3-state Potts model on the bcc lattice, with J₁, J₃ and J₄

The infinite bcc lattice consists of the integer points (x, y, z) with all three coordinates even or all odd, with metric R² = x² + y² + z². Each site has one of 3 colours s, and H = Σ J δ(sᵢ, sⱼ), counting each pair once, with couplings labelled by symmetry class.

class | R² | example | pairs per site
1 | 3 | (0,0,0) to (1,1,1) | 4
3 | 8 | (0,0,0) to (2,2,0) | 6
4 | 11 | (0,0,0) to (3,1,1) | 12

Bound the ground-state energy per site, E₀, for (J₁, J₃, J₄) = (4, 1, 1) and (−10, 6, 1).

With spatial averages P = ⟨δ(sᵢ, sⱼ)⟩, the energy per site is E = 4J₁P₁ + 6J₃P₃ + 12J₄P₄. An inequality that holds in every state of a small cluster can be averaged over all the cluster's symmetry images. That makes it a linear constraint on these moments in any configuration, periodic or not. Below, a, b, c, … are the values on a cluster's sites, in order, and brackets give the classes of their pairs. Each step adds a constraint that the last optimum violates, and minimizes E again. The steps were picked from a wider search, with the final certificate known.

For (4, 1, 1), E = 16P₁ + 6P₃ + 12P₄. Term by term, E ≥ 0 at the moments (P₁, P₃, P₄) = (0, 0, 0).
On the tetrahedron a (−1,1,−1), b (0,0,0), c (2,2,0), d (1,1,1) [ab, bd, cd in class 1; ad, bc in 3; ac in 4], unit weights give ⟨Σ N²⟩ = 4 + 6P₁ + 4P₃ + 2P₄ ≥ 4+1+1, or L₁ = −1 + 3P₁ + 2P₃ + P₄ ≥ 0. Here N is the total weight of the sites of one colour, and 3 integers with a given sum have the least Σ N² when as equal as possible. It was −1 at the last optimum; now linear programming gives E ≥ 3 at (0, 1/2, 0).
On the 7-site cluster a (1,1,−1), b (0,0,0), c (2,2,0), d (1,−1,1), e (−1,1,1), f (2,0,2), g (0,2,2) [ab, ac, bd, be, df, eg in 1; ad, ae, bc, bf, bg, cf, cg, de, fg in 3; af, ag, cd, ce, dg, ef in 4], unit weights give ⟨Σ N²⟩ = 7 + 12P₁ + 18P₃ + 12P₄ ≥ 9+4+4, or L₂ = −5 + 6P₁ + 9P₃ + 6P₄ ≥ 0. It was −1/2; now E ≥ 10/3 at (0, 5/9, 0).
On a (2,0,0), b (0,2,0), c (−1,−1,1), d (1,1,1), e (0,0,2), with [ab] for δ(a, b), add these lines, whose means follow the arrows:
  2([ad] + [bd] + [ce] + [de]) → 8P₁
  2[cd] + [ab] + [ae] + [be] → 5P₃
  2([ac] + [bc]) → 4P₄
Over 3⁵ states the least sum is 3, so L₃ = −3 + 8P₁ + 5P₃ + 4P₄ ≥ 0. It was −2/9; now E ≥ 18/5 at (0, 3/5, 0).
On a (2,0,0), b (0,2,0), c (3,1,1), d (1,3,1), e (0,0,2), f (1,1,3), add:
  2([ac] + [bd] + [ef]) → 6P₁
  [ab] + [ae] + [be] + [cd] + [cf] + [df] → 6P₃
  2([ad] + [af] + [bc] + [bf] + [ce] + [de]) → 12P₄
Over 3⁶ states the least sum is 4, so L₄ = −2 + 3P₁ + 3P₃ + 6P₄ ≥ 0. It was −1/5; now E ≥ 4 at (0, 5/9, 1/18).
The certificate is E − 4 = 2L₄ + 10P₁, in which no term is negative. From above, a search of periodic cells suggests colour 1 at (0,0,0); colour 2 at (0,0,2); otherwise colour 3, with periods (0,2,0), (2,0,2), (2,0,−2) (4-site cell). Per cell 0 of 16, 16 of 24 and 0 of 48 pairs are alike, and the moments are (0, 2/3, 0), so E₀ = 4.
Relative to the ordering energy (a uniformly random configuration’s energy minus this one’s), 34/3 − 4 = 22/3, the gap went 55%, 14%, 9.1%, 5.5%, 0, and dropping one constraint reopens it to 5.5% (L₄). The simpler choice of colour 1 where z ≡ 0 mod 3; colour 2 for 1; otherwise colour 3 (3-site cell) has moments (0, 1/3, 1/3), so the certificate's nonzero term is L₄ = 1, and it lies 2·1 = 2 above the lower bound.

For (−10, 6, 1), E = −40P₁ + 36P₃ + 12P₄. With L₁ to L₄, E ≥ −40 at (1, 0, 0).
On (0,0,0), (2,2,0), (1,1,1) [ac, bc in 1; ab in 3], weights 1, 1, −1 give ⟨Σ N²⟩ = 3 − 4P₁ + 2P₃ ≥ 1, or L₅ = 1 − 2P₁ + P₃ ≥ 0. It was −1; now E ≥ −52/3 at (7/12, 1/6, 0).
On the tetrahedron a (2,0,0), b (0,2,0), c (1,1,1), d (0,0,2) [ac, bc, cd in 1; ab, ad, bd in 3], weights 1, 1, −1, 1 give ⟨Σ N²⟩ = 4 − 6P₁ + 6P₃ ≥ 1+1, or L₆ = 1 − 3P₁ + 3P₃ ≥ 0. It was −1/4; now E ≥ −44/3 at (2/3, 1/3, 0).
On the tetrahedron a (0,0,0), b (0,2,0), c (1,1,1), d (3,1,1) [ac, bc in 1; ab, cd in a further class 2, with R² = 4; ad, bd in 4], weights 1, 1, −1, 1 give ⟨Σ N²⟩ = 4 − 4P₁ + 4P₄ ≥ 1+1, or L₇ = 1 − 2P₁ + 2P₄ ≥ 0. It was −1/3; now E ≥ −290/21 at (11/21, 4/21, 1/42).
On the tetrahedron a (0,0,−2), b (0,−2,0), c (−2,0,0), d (1,1,1) [ab, ac, bc in 3; ad, bd, cd in 4], unit weights give ⟨Σ N²⟩ = 4 + 6P₃ + 6P₄ ≥ 4+1+1, or L₈ = −1 + 3P₃ + 3P₄ ≥ 0. It was −5/14; now E ≥ −40/3 at (7/12, 1/4, 1/12).
On the centred tetrahedron a (0,0,0), b (2,2,0), c (1,1,1), d (2,0,2), e (0,2,2) [ac, bc, cd, ce in 1; ab, ad, ae, bd, be, de in 3], weights 1, 1, −2, 1, 1 give ⟨Σ N²⟩ = 8 − 16P₁ + 12P₃ ≥ 1+1, or L₉ = 3 − 8P₁ + 6P₃ ≥ 0. It was −1/6; now E ≥ −88/7 at (4/7, 11/42, 1/14).
On a (0,0,0), b (2,0,0), c (0,2,0), d (2,2,0), e (1,1,1), f (1,1,3) [ae, be, ce, de in 1; ab, ac, bd, cd, ef in 2; ad, bc in 3; af, bf, cf, df in 4], weights 1, 1, 1, 1, −1, 1 give ⟨Σ N²⟩ = 6 − 8P₁ + 4P₃ + 8P₄ + 6P₂ ≥ 4+1+1, or −4P₁ + 2P₃ + 4P₄ + 3P₂ ≥ 0. On a (0,0,0), b (2,0,0), c (0,2,0), d (1,1,1), e (3,1,1), f (1,3,1), g (1,1,3) [ad, bd, be, cd, cf in 1; ab, ac, de, df, dg in 2; bc, ef, eg, fg in 3; ae, af, ag, bf, bg, ce, cg in 4], weights 1, 1, 1, −1, 1, 1, 1 give ⟨Σ N²⟩ = 7 − 2P₁ + 8P₃ + 14P₄ − 2P₂ ≥ 4+4+1, or −1 − P₁ + 4P₃ + 7P₄ − P₂ ≥ 0. Adding these two with weights 1 and 3 cancels P₂ and leaves L₁₀ = −3 − 7P₁ + 14P₃ + 25P₄ ≥ 0. It was −65/42; now E ≥ −12 at (1/2, 1/6, 1/6).
The certificate is E + 12 = (12/13)L₈ + (304/65)L₉ + (24/65)L₁₀. Take colour 1 where x − z ≡ 0 mod 3; colour 2 for 2; otherwise colour 3 (3-site cell). Per cell 6 of 12, 3 of 18 and 6 of 36 pairs are alike, which matches the optimum, so E₀ = −12.
Relative to the ordering energy, 8/3 + 12 = 44/3, the gap went 191%, 36%, 18%, 12%, 9.1%, 3.9%, 0, and dropping one constraint reopens it to 6.5% (L₉) or 3.9% (L₁₀). Dropping just L₈ costs nothing. The simpler choice of colour 1 everywhere has moments (1, 1, 1), so the certificate's nonzero terms are L₈ = 5, L₉ = 1 and L₁₀ = 29, and it lies (12/13)·5 + (304/65)·1 + (24/65)·29 = 20 above the lower bound.

The searches whose results were kept took 1 s.